Low levels of a Song–Lin-type potential for strangeonium, bounded by tangent power laws

In the continuum in three dimensions, H = −2∇² + V(r), in GeV and GeV⁻¹, for two quarks of mass 0.5, with V(r) = −0.9/√r + 0.5√r. A level (n,ℓ) has n radial nodes and angular momentum ℓ. Bound (0,0), (0,1), (1,1), (0,3), (2,0), (0,4), (2,1), (1,3) and (3,0), with errors relative to each level's kinetic energy.

Bounds are rounded outwards (lower ones down, upper ones up). Errors and gaps come from the printed numbers.

Here V′ = 0.05(9/r + 5)/√r is positive, and V″ = −0.025(27 + 5r)/r^(5/2). If V is a convex function of h(r), each tangent c + a h lies below V and bounds every level from below, by min–max. Concavity gives upper bounds. Any contact radius t is valid. The tables round the best t, and give the tangent's a and c, the level in the potential a h, and the bound that results. Errors are measured from the middle of the node count's intervals, in the last table.

For h = −1/r, rV″ + 2V′ = 0.075(3/r + 5)/√r is positive, so V is convex in h. Then a = 0.05√t (9 + 5t) and c = 0.15(5t − 3)/√t. The Coulomb levels give E ≥ c − 0.125a²/N², with N = n + ℓ + 1. This is best where t³V′ = 0.05t^(3/2) (9 + 5t) equals 4N².
level | N | t | a | c | level of a h | lower | error
(0,0) | 1 | 2.4 | 1.6267 | 0.8714 | −0.3308 | 0.540 | 41%
(0,1) | 2 | 4.6 | 3.4316 | 1.3988 | −0.3680 | 1.030 | 23%
(1,1) | 3 | 6.6 | 5.395 | 1.7516 | −0.4043 | 1.347 | 47%
(0,3) | 4 | 8.5 | 7.50735 | 2.03226 | −0.44031 | 1.591 | 13%
(2,0) | 3 | 6.6 | 5.395 | 1.7516 | −0.4043 | 1.347 | 73%
(0,4) | 5 | 10.3 | 9.7083 | 2.2668 | −0.4713 | 1.795 | 11%
(2,1) | 4 | 8.5 | 7.50735 | 2.03226 | −0.44031 | 1.591 | 58%
(1,3) | 5 | 10.3 | 9.7083 | 2.2668 | −0.4713 | 1.795 | 30%
(3,0) | 4 | 8.5 | 7.50735 | 2.03226 | −0.44031 | 1.591 | 78%

For h = r², rV″ − V′ = −0.375(3/r + 1)/√r is negative, so V is concave in h. Then a = 0.025(9 + 5t)/t^(5/2) and c = 0.375(t − 3)/√t. The oscillator gives E ≤ c + M√(2a), with M = 4n + 2ℓ + 3. This is best where t³V′ = 0.05t^(3/2) (9 + 5t) equals M².
level | M | t | a | c | level of a h | upper | error
(0,0) | 3 | 3.6 | 0.02745 | 0.1186 | 0.7029 | 0.822 | 38%
(0,1) | 5 | 5.6 | 0.012464 | 0.4120 | 0.7894 | 1.202 | 21%
(1,1) | 9 | 9.4 | 0.005168 | 0.7828 | 0.9150 | 1.698 | 32%
(0,3) | 9 | 9.4 | 0.005168 | 0.7828 | 0.9150 | 1.698 | 11%
(2,0) | 11 | 11.2 | 0.003871 | 0.9188 | 0.9679 | 1.887 | 42%
(0,4) | 11 | 11.2 | 0.003871 | 0.9188 | 0.9679 | 1.887 | 8.7%
(2,1) | 13 | 12.9 | 0.00307435 | 1.03365 | 1.01938 | 2.054 | 36%
(1,3) | 13 | 12.9 | 0.00307435 | 1.03365 | 1.01938 | 2.054 | 22%
(3,0) | 15 | 14.5 | 0.00254494 | 1.1325 | 1.0702 | 2.203 | 41%

For h = −1/√r, rV″ + 3V′/2 = 0.25/√r is positive, so V is convex in h. Then a = 0.9 + 0.5t and c = √t. By scaling, E ≥ c + 2ε(0.5a)^(4/3), where ε is a node-count bound for −∇² − 1/√r.
level | ε | t | a | c | level of a h | lower | error
(0,0) | −0.43805 | 2.7 | 2.2500 | 1.6432 | −1.0251 | 0.618 | 19%
(0,1) | −0.28662 | 4.9 | 3.3500 | 2.2136 | −1.1403 | 1.073 | 12%
(1,1) | −0.20981 | 7.4 | 4.6000 | 2.7203 | −1.2740 | 1.446 | 24%
(0,3) | −0.18401 | 8.7 | 5.2500 | 2.94958 | −1.33263 | 1.616 | 7.4%
(2,0) | −0.19756 | 8 | 4.9000 | 2.8284 | −1.3050 | 1.523 | 36%
(0,4) | −0.15918 | 10.5 | 6.1500 | 3.2404 | −1.4236 | 1.816 | 6.1%
(2,1) | −0.16942 | 9.7 | 5.7500 | 3.1145 | −1.3852 | 1.729 | 30%
(1,3) | −0.15424 | 10.9 | 6.3500 | 3.30151 | −1.43952 | 1.861 | 17%
(3,0) | −0.16171 | 10.3 | 6.0500 | 3.2094 | −1.4149 | 1.794 | 38%

For h = √r, rV″ + V′/2 = −0.45/r^(3/2) is negative, so V is concave in h. Then a = 0.9/t + 0.5 and c = −1.8/√t. By scaling, E ≤ c + 2ε(0.5a)^(4/5), where ε is a node-count bound for −∇² + √r.
level | ε | t | a | c | level of a h | upper | error
(0,0) | 1.8334 | 3.1 | 0.79032 | −1.0223 | 1.7446 | 0.723 | 11%
(0,1) | 2.3005 | 5.2 | 0.67308 | −0.7894 | 1.9252 | 1.136 | 4.0%
(1,1) | 2.8544 | 8.4 | 0.60714 | −0.6211 | 2.1996 | 1.579 | 5.5%
(0,3) | 2.9545 | 9 | 0.600000 | −0.60000 | 2.25533 | 1.6554 | 1.3%
(2,0) | 3.0512 | 9.7 | 0.59278 | −0.5779 | 2.3067 | 1.729 | 8.2%
(0,4) | 3.2124 | 10.8 | 0.583333 | −0.54772 | 2.39756 | 1.8499 | 0.92%
(2,1) | 3.2859 | 11.3 | 0.57965 | −0.5355 | 2.4400 | 1.905 | 5.4%
(1,3) | 3.3576 | 11.9 | 0.57563 | −0.5218 | 2.4794 | 1.958 | 2.5%
(3,0) | 3.4522 | 12.6 | 0.57143 | −0.5071 | 2.5344 | 2.028 | 7.1%

A validated node count gives the true levels. They are shown with the gap between the best bounds above, the uncertified kinetic energy and mean radius, and the local power 1 + rV″/V′ there:
level | E between | envelope gap | ⟨T⟩ | ⟨r⟩ | power
(0,0) | 0.6847 and 0.6848 | 29% | 0.357 | 3.28 | 0.15
(0,1) | 1.1206 and 1.1207 | 16% | 0.388 | 5.40 | 0.25
(1,1) | 1.5543 and 1.5544 | 30% | 0.445 | 8.81 | 0.33
(0,3) | 1.64942 and 1.64943 | 8.7% | 0.452 | 9.20 | 0.34
(2,0) | 1.6904 and 1.6905 | 44% | 0.469 | 10.2 | 0.35
(0,4) | 1.84547 and 1.84548 | 7.1% | 0.480 | 11.0 | 0.36
(2,1) | 1.8783 and 1.8784 | 36% | 0.493 | 12.0 | 0.37
(1,3) | 1.9453 and 1.9454 | 19% | 0.499 | 12.3 | 0.37
(3,0) | 1.9913 and 1.9914 | 46% | 0.514 | 13.3 | 0.38

Of the eight steps between these levels in order of energy, the envelopes prove (0,0) < (0,1), (0,1) < (1,1), (1,1) < (0,3) and (2,0) < (0,4). Convexity in −1/r itself (Baumgartner–Grosse–Martin) puts (2,0) above (1,1), (1,3) above (0,4) and (3,0) above (2,1), in fact by 0.14, 0.10 and 0.11. Concavity in r² puts (1,1) below (0,3) and (2,1) below (1,3), in fact by 0.095 and 0.067.